Boundary terms in a cluster bound for the Hubbard model on the ladder with unequal legs at n = 1/3

Spin-½ electrons move on an infinite one-dimensional lattice with sites A and B in each cell. Each cell's bonds, with the far end's cell offset in brackets, are of three types:
  α (one leg): A–A(1), with t = 1
  β (the other leg): B–B(1), with t = 0.5
  γ (rungs): A–B, with t = 0.25
Each site has three bonds.

  H = −Σ_bonds t T_ij + Σ_sites U d_i,

with T_ij = Σ_σ (c†_iσ c_jσ + h.c.), n_i = n_i↑ + n_i↓ and d_i = n_i↑ n_i↓. Here U = 5. There are n = 1/3 electrons per site, or 2/3 per cell, and e is the ground-state energy per site.

Take the cluster A0 B0 A1 B1 A2 B2, with sites numbered 1 to 6 in that order. Sites are named by position, so B1 is site B of cell 1. Which equalities between the means of equivalent operators raise its lower bound on e most, starting from equal weights?

Bounds are rounded outwards (lower ones down, upper ones up). Gaps and percentages come from the printed numbers.

Averaging a ground state over the lattice's symmetries keeps its energy and gives equivalent terms equal means. So if a cluster operator h has the same total coefficient, for each type of term, as one cell of H − μ Σ n_i, then 2e − (2/3)μ = ⟨h⟩, which is at least the lowest level λ of h over all sectors of particle number and Sᶻ. Each bound has its own best μ, and a cluster's means refer to a mixture of the lowest states of h with the right density. The cluster has the bonds α 13 35, β 24 46, γ 12 34 56. Equal weights give
  h = −0.5(T_13 + T_35) − 0.25(T_24 + T_46) − (1/12)(T_12 + T_34 + T_56) + (5/3)(d_1 + d_2 + d_3 + d_4 + d_5 + d_6) − μ[(1/3)(n_1 + n_2 + n_3 + n_4 + n_5 + n_6)],
and e ≥ −0.5859 at μ ≈ −0.73. The largest sector has 400 states. Some of the means that should agree are (uncertified)
  d_1 0.009, d_3 0.036;
  T_12 0.439, T_34 0.679;
  n_1 0.396, n_3 0.603;
  n_2 0.157, n_4 0.292.

Upper bounds come from trial states. Uncorrelated sites, filled at random so as to minimize just the on-site terms, have energy 0. A Hartree–Fock state (local spins up to 0.18, a net spin of 0.03 per site) gives e ≤ −0.4348. Matrix-product states of bond dimension 16, 40 and 100 give e ≤ −0.4679, −0.4733 and −0.4749. A gap is the distance from a lower bound to −0.4749, relative to the energy 0.4749 gained over the uncorrelated sites.

If operators F and G are equivalent in the lattice, a multiple of F − G may be added to h, and the best one forces ⟨F⟩ = ⟨G⟩. Below, operators are averaged over the permutations generated by (1 5)(2 6). We write X_ij = Σ_σ (c†_iσ c_jσ + h.c.) n_i,−σ and Y_ij = Σ_σ (c†_iσ c_jσ + h.c.)(n_i,−σ − n_j,−σ)². For the five types of operator whose means disagree most, among simple ones on up to three orbitals, imposing just the most violated relation gives
  T_34 − T_12, with mean 0.240: e ≥ −0.5779;
  n_3 − n_1, with mean 0.207: e ≥ −0.5733;
  Y_34 − Y_12, with mean 0.173: e ≥ −0.5728;
  X_34 − X_12, with mean 0.148: e ≥ −0.5687;
  n_4 − n_2, with mean 0.135: e ≥ −0.5805.
Each step below makes such trials and keeps the best, reoptimizing all coefficients. An arrow is a translation, and ~ another symmetry.
step | F | G | their sites | ⟨F⟩, ⟨G⟩ before | both after | lower bound | its rise as a share of the starting gap
1 | X_34 | X_12 | A1 B1 → A0 B0 | 0.198, 0.050 | 0.076 | −0.5687 | 15%
2 | n_3 | n_1 | A1 → A0 | 0.496, 0.378 | 0.460 | −0.5648 | 3.5%
3 | T_14 | T_23 | A0 B1 ~ B0 A1 | 0.574, 0.473 | 0.514 | −0.5636 | 1.1%
4 | n_2 T_13 | n_4 T_13 | B0 A0 A1 ~ B1 A0 A1 | 0.125, 0.111 | 0.124 | −0.5630 | 0.5%
5 | Y_23 | Y_14 | B0 A1 ~ A0 B1 | 0.110, 0.100 | 0.107 | −0.5627 | 0.3%
6 | T_12 | T_34 | A0 B0 → A1 B1 | 0.532, 0.515 | 0.525 | −0.5626 | 0.1%
7 | n_4 | n_2 | B1 → B0 | 0.193, 0.187 | 0.185 | −0.5617 | 0.8%

Steps 1, 3, 4 and 5 bring in operators that h did not contain. Rounded to three decimals, the final certificate, at μ = −1.262, adds to h
  0.714(X_34 − X_12) + 0.183(n_3 − n_1) + 0.049(T_14 − T_23) + 0.625(n_2 T_13 − n_4 T_13) − 0.099(Y_23 − Y_14) + 0.194(T_12 − T_34) + 0.542(n_4 − n_2).
With 0, 1, 2, … electrons the lowest levels are about 0.00, −0.282, −0.282, −0.282, 0.06, 0.64, 1.38, 2.94, 4.84, 7.03, 9.40, 11.94, 15.05. The proved minimum gives e ≥ [−0.2822 − 1.262 × 2/3]/2 ≥ −0.5618. A separate certificate, not shown, has less rounded coefficients, and its own minimum over all particle numbers gives −0.5617.

Optimizing the weights of H's terms imposes 5 relations and gives −0.5636. Whole families, with S_i the spin at i, P_ij = c†_i↑ c†_i↓ c_j↓ c_j↑ + h.c., S_ij = ½ c†_i σ c_j + h.c. (σ being the Pauli matrices) and R_kij = c†_k↑ c†_k↓ (c_i↓ c_j↑ + c_j↓ c_i↑) + h.c., add to that:
family | more relations | lower bound | share of that gap closed
+ n_i n_j | 2 | −0.5617 | 2.1%
+ n_k T_ij | 6 | −0.5617 | 2.1%
+ S_k·S_ij | 6 | −0.5617 | 2.1%
+ X_ij | 6 | −0.5617 | 2.1%
+ R_kij | 6 | −0.5618 | 2.0%
+ S_i·S_j | 2 | −0.5618 | 2.0%
+ T_ij | 1 | −0.5620 | 1.8%
+ Y_ij | 2 | −0.5625 | 1.2%
+ the families on up to two orbitals together | 23 | −0.5617 | 2.1%
+ the families on up to three orbitals together | 61 | −0.5617 | 2.1%
The single families' largest mismatches at the optimized weights are n_2 n_3 0.068 against n_1 n_4 0.057; n_3 T_12 0.187 against n_1 T_34 0.171; S_1·S_34 −0.128 against S_3·S_12 −0.140; X_32 0.097 against X_14 0.088; R_123 0.097 against R_314 0.088; S_1·S_4 −0.043 against S_2·S_3 −0.051; T_14 0.531 against T_23 0.498; Y_23 0.113 against Y_14 0.103.
The families P_ij, n_i d_j, d_i d_j, d_k T_ij, n_k n_i n_j, n_k S_i·S_j and d_k S_i·S_j, with 30 relations in all, gain next to nothing alone and have no row. The last row took 0.1 s from a warm start, and the seven chosen relations reach 100% of its gain over their starting point.

The gap 0.0868 of the best bound splits among the terms of H by the difference of their uncertified means:
term | coefficient per site | mean in the bound | in the best trial state | part of the gap
d_i on A | 2.5 | 0.0178 | 0.0116 | −0.016
d_i on B | 2.5 | 0.0004 | 0.0007 | 0.001
T_ij on α bonds | −0.5 | 0.8978 | 0.7336 | 0.082
T_ij on β bonds | −0.25 | 0.3700 | 0.3556 | 0.004
T_ij on γ bonds | −0.125 | 0.5272 | 0.3991 | 0.016

Result: −0.5617 ≤ e ≤ −0.4749, a gap of 18%. The lower bound comes from the separate certificate for step 7. The best mean-field energy found, −0.4348, is too high by 0.0401 to 0.1269.